Casimir bounds for Fe₈ as a sulfide-bridged cube

Sites 1, 3, 8 are Fe³⁺ (s = 5/2); sites 2, 4, 5, 6, 7 are Fe²⁺ (s = 2). H = Σ J Sᵢ·Sⱼ over 12 bonds (model values, cm⁻¹):
J = 200 on 1–2, 1–4, 1–5, 2–3, 3–4, 3–7, 4–8, 5–8, 7–8
J = 50 on 2–6, 5–6, 6–7
Bound E₀, the lowest of its 675,000 energies, by splitting H into solvable pieces.

Bounds, including those in the coupled state's steps, are rounded outwards (lower ones down, upper ones up). Gaps, the slack and its shares come from the printed numbers.

If H is a sum of pieces, E₀ is at least the sum of their lowest eigenvalues. S(A) sums the spins on the sites A, so S(A)² = Σ s(s+1) + 2Σ Sᵢ·Sⱼ. Two such spins of sizes a and b, coupled to c (written a ⊗ b → c), have S(A)·S(B) = [c(c+1) − a(a+1) − b(b+1)]/2. Images are under the 6 symmetries generated by (2 5)(3 8) and (1 3)(5 7).

Minimizing each bond, E₀ ≥ −9×200×2×(5/2 + 1) − 3×50×2×(2 + 1) = −13500. That would need S₂·S(1,3,6) = −2×7 − 6 = −20, below its minimum −16.

A star is a site with some of its neighbours. A linear program shares the couplings among stars:
  150 S₁·S(2,4,5) ≥ −150×(5/2)×(6 + 1) = −2625; likewise S₃·S(2,4,7) and S₈·S(4,5,7)
  50 S₂·S(1,3,6) ≥ −50×2×(7 + 1) = −800; likewise S₅·S(1,6,8) and S₇·S(3,6,8)
  50 S₄·S(1,3,8) ≥ −50×2×(15/2 + 1) = −850
Pairs in several pieces get their full J: 150 + 50 = 200 on 1–2, 1–4 (and pairs equivalent by symmetry). So E₀ ≥ −3×2625 − 3×800 − 850 = −11125. Bicliques such as S(1,3)·S(2,4) gain nothing.

Any state's mean energy bounds E₀ from above. A collinear state with 2, 4, 5, 7 down satisfies every bond and gives −9×1000 − 3×200 = −9600. In a coupled state Sᵢ acts as gᵢS(A) (projection theorem), with g = 1 at first. Joining A to B adds the energy K times the product S(A)·S(B), where K = Σ J gᵢgⱼ over the bonds between them:
  Align S(1,3,6) to 7: g = 2/7 for s = 2 and 5/14 for s = 5/2.
  Align S(4,5,7) to 6: g = 1/3.
  S(1,3,6) with S₂, 7 ⊗ 2 → 5: product (30 − 56 − 6)/2 = −16, K = 2×200×(5/14) + 50×(2/7) = 1100/7, energy −17600/7; g scales by (56 − 16)/30 = 4/3 and −1/3.
  S(1,2,3,6) with S₈, 5 ⊗ 5/2 → 15/2: product (63.75 − 30 − 8.75)/2 = 12.5, K = 0, energy 0; g scales by (30 + 12.5)/63.75 = 2/3 and 1/3.
  S(1,2,3,6,8) with S(4,5,7), 15/2 ⊗ 6 → 3/2: product (3.75 − 63.75 − 42)/2 = −51, K = 4×200×(20/63)×(1/3) + 2×50×(16/63)×(1/3) + 3×200×(1/3)×(1/3) = 30200/189, energy < −8149.
So E₀ ≤ −17600/7 − 8149 < −10663, with S = 3/2.

method | certified E₀ | relative gap to −10864
12 bonds | ≥ −13500 | 24%
+ 32 stars | ≥ −11125 | 2.4%
+ 6 bicliques | ≥ −11125 | 2.4%
+ mixtures of S(A)², S(B)², S(A)·S(B) (0.1 s) | ≥ −11125 | 2.4%
SDP, ⟨O†O⟩ ≥ 0 for O linear in the spins (9 moments, <0.1 s) | ≥ −13943 | 28%
SDP, O quadratic (100 moments, 0.1 s) | ≥ −10880 | 0.15%
collinear | ≤ −9600 | 12%
coupled | ≤ −10663 | 1.9%
matrix-product state (80 multiplets kept, S = 3/2, 1 s) | ≤ −10864 | 0

Uncertified ⟨Sᵢ·Sⱼ⟩, averaged over images, in the matrix-product state (coupled state in brackets): −5.75 (−5.59) on 1–2, −5.58 (−5.49) on 1–4, −4.10 (−4.40) on 2–6. The last split's slack, −10864 + 11125 = 261, divides among its pieces by how far their means in that state (from unrounded correlations) exceed their minima:
piece | mean | minimum | share with images
150 S₁·S(2,4,5) | −2562.4 | −2625 | 72%
50 S₂·S(1,3,6) | −780 | −800 | 23%
50 S₄·S(1,3,8) | −837 | −850 | 5%